Concavity in a coupling for two electrons on a star with four arms

The bonds ⟨ij⟩ are 1–2, 1–3, 1–4, 1–5. An up and a down electron hop with amplitude −t, and have energy U on the same site and V on bonded sites. Bound the lowest eigenvalue E(U) over the whole range given, and at its midpoint the ground-state mean O of dH/dU, which is the projector on sharing a site.
  (a) t = 2; V = −1; 0 ≤ U ≤ 6
  (b) t = 2; V = 3; −5 ≤ U ≤ −3
  (c) t = 1; V = −4; −9 ≤ U ≤ −7
  (d) t = 2; V = 2; 1 ≤ U ≤ 5

Bounds are rounded outwards (lower ones down, upper ones up). Percentages come from the rounded numbers as printed.

(a) Let ψ depend on the particles' sites, in the order named. No off-diagonal element is positive, so by Perron–Frobenius some ground state is nonnegative and has every symmetry. Up to the site permutations (2 3 4 5) and (2 3), and exchanging the electrons, the amplitudes (with their weights) are ψ₁ on [1,1] (1), ψ₂ on [1,2] (8), ψ₃ on [2,2] (4), ψ₄ on [2,3] (12). The weight w counts the configurations that share an amplitude. H is symmetric for the squared norm Σ wψ², and ⟨H⟩ = Σ wψ(Hψ)/Σ wψ². On the amplitudes, H acts as
  (Hψ)₁ = Uψ₁ − 16ψ₂
  (Hψ)₂ = −2ψ₁ − ψ₂ − 2ψ₃ − 6ψ₄
  (Hψ)₃ = −4ψ₂ + Uψ₃
  (Hψ)₄ = −4ψ₂

For any positive ψ, the lowest level is a weighted average of the entry-by-entry ratios Hψ/ψ, as the overlap of ψ with that nonnegative ground state shows. So the least ratio is a lower bound (Barta). Barta's bound at the two ends:
  at U = 0, ψ = (32, 17, 8, 8) gives Hψ = (−272, −145, −68, −68) and E ≥ −145/17 ≥ −8.53
  at U = 6, ψ = (59, 49, 15, 27) gives Hψ = (−430, −359, −106, −196) and E ≥ −359/49 ≥ −7.33
A minimum of linear functions is concave, so in between E lies above the chord through these bounds: E ≥ −8.53 + 0.2U.

The trial state (12, 8, 3, 4) gives
  E ≤ [−1536 − 3968 − 384 − 1536 + (144 + 36)U]/(144 + 512 + 36 + 192) = (−7424 + 180U)/884,
so −7.930 ≤ E(3) ≤ −7.78. The midpoint's ground state is a trial state at both ends, so E(midpoint ± s) ≤ E(midpoint) ± sO. Thus (−7.33 + 7.78)/3 ≤ O ≤ (−7.78 + 8.53)/3, or 0.150 ≤ O ≤ 0.250. Numerically (uncertified) E(3) ≈ −7.789 and O ≈ 0.198, so the range is 51% of |O|.

(b) Now
  (Hψ)₁ = Uψ₁ − 16ψ₂
  (Hψ)₂ = −2ψ₁ + 3ψ₂ − 2ψ₃ − 6ψ₄
  (Hψ)₃ = −4ψ₂ + Uψ₃
  (Hψ)₄ = −4ψ₂

Barta's bound at the two ends:
  at U = −5, ψ = (34, 9, 9, 4) gives Hψ = (−314, −83, −81, −36) and E ≥ −157/17 ≥ −9.24
  at U = −3, ψ = (32, 10, 8, 5) gives Hψ = (−256, −80, −64, −40) and E ≥ −8
The chord gives E ≥ −6.14 + 0.62U.

The trial state (7, 2, 2, 1) gives
  E ≤ [−224 − 288 − 64 − 96 + (49 + 16)U]/(49 + 32 + 16 + 12) = (−672 + 65U)/109,
so −8.620 ≤ E(−4) ≤ −8.55. The ends then give (−8 + 8.55) ≤ O ≤ (−8.55 + 9.24), or 0.550 ≤ O ≤ 0.690. Numerically E(−4) ≈ −8.565 and O ≈ 0.591, so the range is 24% of |O|.

(c) Now
  (Hψ)₁ = Uψ₁ − 8ψ₂
  (Hψ)₂ = −ψ₁ − 4ψ₂ − ψ₃ − 3ψ₄
  (Hψ)₃ = −2ψ₂ + Uψ₃
  (Hψ)₄ = −2ψ₂

Barta's bound at the two ends:
  at U = −9, ψ = (24, 5, 6, 1) gives Hψ = (−256, −53, −64, −10) and E ≥ −32/3 ≥ −10.67
  at U = −7, ψ = (47, 13, 12, 3) gives Hψ = (−433, −120, −110, −26) and E ≥ −120/13 ≥ −9.24
The chord gives E ≥ −4.235 + 0.715U.

The trial state (15, 4, 4, 1) gives
  E ≤ [−480 − 1216 − 128 − 96 + (225 + 64)U]/(225 + 128 + 64 + 12) = (−1920 + 289U)/429,
so −9.955 ≤ E(−8) ≤ −9.86. The ends then give (−9.24 + 9.86) ≤ O ≤ (−9.86 + 10.67), or 0.620 ≤ O ≤ 0.810. Numerically E(−8) ≈ −9.892 and O ≈ 0.725, so the range is 26% of |O|.

(d) Now
  (Hψ)₁ = Uψ₁ − 16ψ₂
  (Hψ)₂ = −2ψ₁ + 2ψ₂ − 2ψ₃ − 6ψ₄
  (Hψ)₃ = −4ψ₂ + Uψ₃
  (Hψ)₄ = −4ψ₂

Barta's bound at the two ends:
  at U = 1, ψ = (56, 27, 14, 16) gives Hψ = (−376, −182, −94, −108) and E ≥ −27/4 = −6.75
  at U = 5, ψ = (52, 35, 13, 24) gives Hψ = (−300, −204, −75, −140) and E ≥ −35/6 ≥ −5.84
The chord gives E ≥ −6.9775 + 0.2275U.

The trial state (15, 9, 4, 6) gives
  E ≤ [−2160 − 4032 − 576 − 2592 + (225 + 64)U]/(225 + 648 + 64 + 432) = (−9360 + 289U)/1369,
so −6.295 ≤ E(3) ≤ −6.2. The ends then give (−5.84 + 6.2)/2 ≤ O ≤ (−6.2 + 6.75)/2, or 0.180 ≤ O ≤ 0.275. Numerically E(3) ≈ −6.209 and O ≈ 0.225, so the range is 42% of |O|.